Temple's bound for H₆⁵⁺ as a piece of the diamond lattice

Nuclei 1–6, each of charge 1, are fixed at (0,2,1), (1,1,2), (1,3,0), (2,0,1), (2,2,3) and (3,3,2), in units of 3/√3. An electron in ℝ³, at distances r₁, …, r₆ from them, has H = −½Δ − 1/r₁ − … − 1/r₆ in atomic units. We enclose its ground energy E from a trial function's mean ⟨H⟩ and variance σ².

Bounds are rounded outwards (lower ones down, upper ones up), and gaps come from the printed numbers. Each basis's ⟨H⟩ and Eckart's numerator are rounded up, and ρ and Eckart's denominator down.

The point group Cs makes the sites within {1,5} and {3,6} equivalent. The distances, which the sums use unrounded, are
site | to 1 | to 2 | to 3 | to 4 | to 5 | to 6 | others' charge/distance, summed | ⟨H⟩ in its 1s orbital
1 | 0 | 3 | 3 | 4.90 | 4.90 | 5.74 | 1.25 | −1.74
2 | 3 | 0 | 4.90 | 3 | 3 | 4.90 | 1.41 | −1.90
3 | 3 | 4.90 | 0 | 5.74 | 5.74 | 4.90 | 1.09 | −1.59
4 | 4.90 | 3 | 5.74 | 0 | 4.90 | 5.74 | 1.09 | −1.59

The ground state has no node, so the group leaves it unchanged, and all trial functions below are invariant too. If ρ is at most the next level of that symmetry, then ⟨(H−E)(H−ρ)⟩ ≥ 0, so E ≥ ⟨H⟩ − σ²/(ρ − ⟨H⟩) once ⟨H⟩ < ρ. Birman–Schwinger with N Sturmian shells on each of the 6 sites and a bounded tail certifies these floors under the first three such levels:
N | lowest | second | third | time
2 | −3.57 | −3.56 | −3.56 | 40 ms
4 | −2.20 | −2.09 | −2.05 | 60 ms
6 | −2.03 | −1.80 | −1.69 | 0.2 s
8 | −2.00 | −1.75 | −1.63 | 0.7 s
10 | −1.991 | −1.734 | −1.605 | 2.7 s
So take ρ = −1.74.

As a first trial function u, add up
4e^(−0.8rᵢ²) for i = 1,5;
2e^(−0.1r₂²) + 10e^(−0.8r₂²);
e^(−0.8rᵢ²) for i = 3,6;
2e^(−0.8r₄²).
With T = −½Δ and V = T − H, normalized u has ⟨T⟩ = 0.533, ⟨V⟩ = 2.417, ‖Tu‖² = 0.913, 2⟨Tu,Vu⟩ = 3.597 and ⟨V²⟩ = 6.729. So ⟨H⟩ is in [−1.884, −1.883] and σ² = ‖Hu‖² − ⟨H⟩² ≈ 0.913 − 3.597 + 6.729 − 3.548, from unrounded integrals, is at most 0.498, which gives E ≥ −1.884 − 0.498/0.143 ≥ −5.37.

Now give each site Gaussians with exponents 0.02×2.5ʲ, j = 0–31 for s, 1–10 for p, 1–6 for d and 2–4 for f, and keep their combinations of that symmetry; the interval integrals take 28 s. Temple uses the Ritz vector, and Lehmann's bound is Temple's maximized over the basis, which grows in j or in angular momentum, whichever gives the smaller σ². The split is the percentage of σ² within 0.12 of a site, from 0.12 to 1.2, and beyond 1.2 (uncertified).
basis | size | ⟨H⟩ | σ² ≤ | split | Temple | Lehmann | its gap/(−E)
s, j≤3 | 16 | −1.895 | 0.294 | 32/52/16 | −3.80 | −3.64 | 88%
s, j≤6 | 28 | −1.949 | 0.227 | 75/16/9 | −3.04 | −2.86 | 46%
s, j≤10 | 44 | −1.951 | 0.0690 | 58/12/30 | −2.28 | −2.26 | 16%
s, j≤15 | 64 | −1.951 | 0.0329 | 14/24/62 | −2.11 | −2.10 | 7.5%
sp, j≤15 | 164 | −1.9817 | 0.00566 | 69/7/24 | −2.006 | −2.004 | 1.1%
sp, j≤20 | 184 | −1.98176 | 0.00219 | 19/18/63 | −1.9909 | −1.9892 | 0.38%
spd, j≤20 | 280 | −1.98255 | 0.000625 | 63/11/26 | −1.9852 | −1.9850 | 0.12%
spd, j≤25 | 300 | −1.982551 | 0.000285 | 18/25/57 | −1.98373 | −1.98351 | 0.048%
spdf, j≤25 | 366 | −1.982600 | 6.54×10⁻⁵ | 64/13/23 | −1.98287 | −1.98284 | 0.012%
spdf, j≤31 | 390 | −1.9826000 | 2.85×10⁻⁵ | 17/30/53 | −1.982718 | −1.982688 | 0.0044%
In the last row Temple's bound is 2.85×10⁻⁵/0.243 ≈ 0.00012 under ⟨H⟩, and beats the Sturmian floor −1.991.

Raising the top exponent from 4.9 to 191 divides σ² by 3.3 and lifts Temple's bound by 0.76, while the unrounded ⟨H⟩ moves by 0.002. A missing cusp costs variance in proportion to (charge × ψ)² at the site. The best ψ has |ψ| = 0.19 at {1,5}, |ψ| = 0.45 at {2}, |ψ| = 0.054 at {3,6} and |ψ| = 0.096 at {4}, which, counting every site, predicts shares of 25%, 70%, 2% and 3%; within 0.12 of the sites, the row s, j≤6 has 23%, 73%, 1% and 3% (rounded to total 100%).

Leaving out some of the 390 functions moves the two unrounded bounds as follows:
left out | ⟨H⟩ rises by | Lehmann falls by
j>10 | 7.1×10⁻⁶ | 0.13
exponents up to 0.05 | 3.2×10⁻⁷ | 3.0×10⁻⁶
p | 0.0019 | 0.021
d | 0.00028 | 0.0023
f | 4.8×10⁻⁵ | 0.00067
those on {1,5} | 0.016 | 0.019
those on {2} | 0.042 | 0.050
those on {3,6} | 0.0014 | 0.0014
those on {4} | 0.0019 | 0.0037

The second level's floor from N = 4, −2.09, is under E itself and can't serve as ρ. With ρ = −1.8 from N = 6, Temple's last gap would be 0.00016 in place of 0.00012. Ignoring symmetry, ρ couldn't exceed the first excited level, about −1.771 (uncertified), which would widen the gap at least 1.1-fold. Lehmann's method with two levels under ρ = −1.61 gives E ≥ −1.982657. Its floor for the second level of this symmetry, with the second Ritz value, puts that level in [−1.72087, −1.72058], which is [0.26173, 0.26208] above E. By Eckart's inequality, at most (⟨H⟩ − E)/(ρ − E) ≤ 5.7×10⁻⁵/0.242 ≤ 0.00024 of the last Ritz vector's squared norm lies outside the true state. Altogether −1.982657 ≤ E ≤ −1.9826.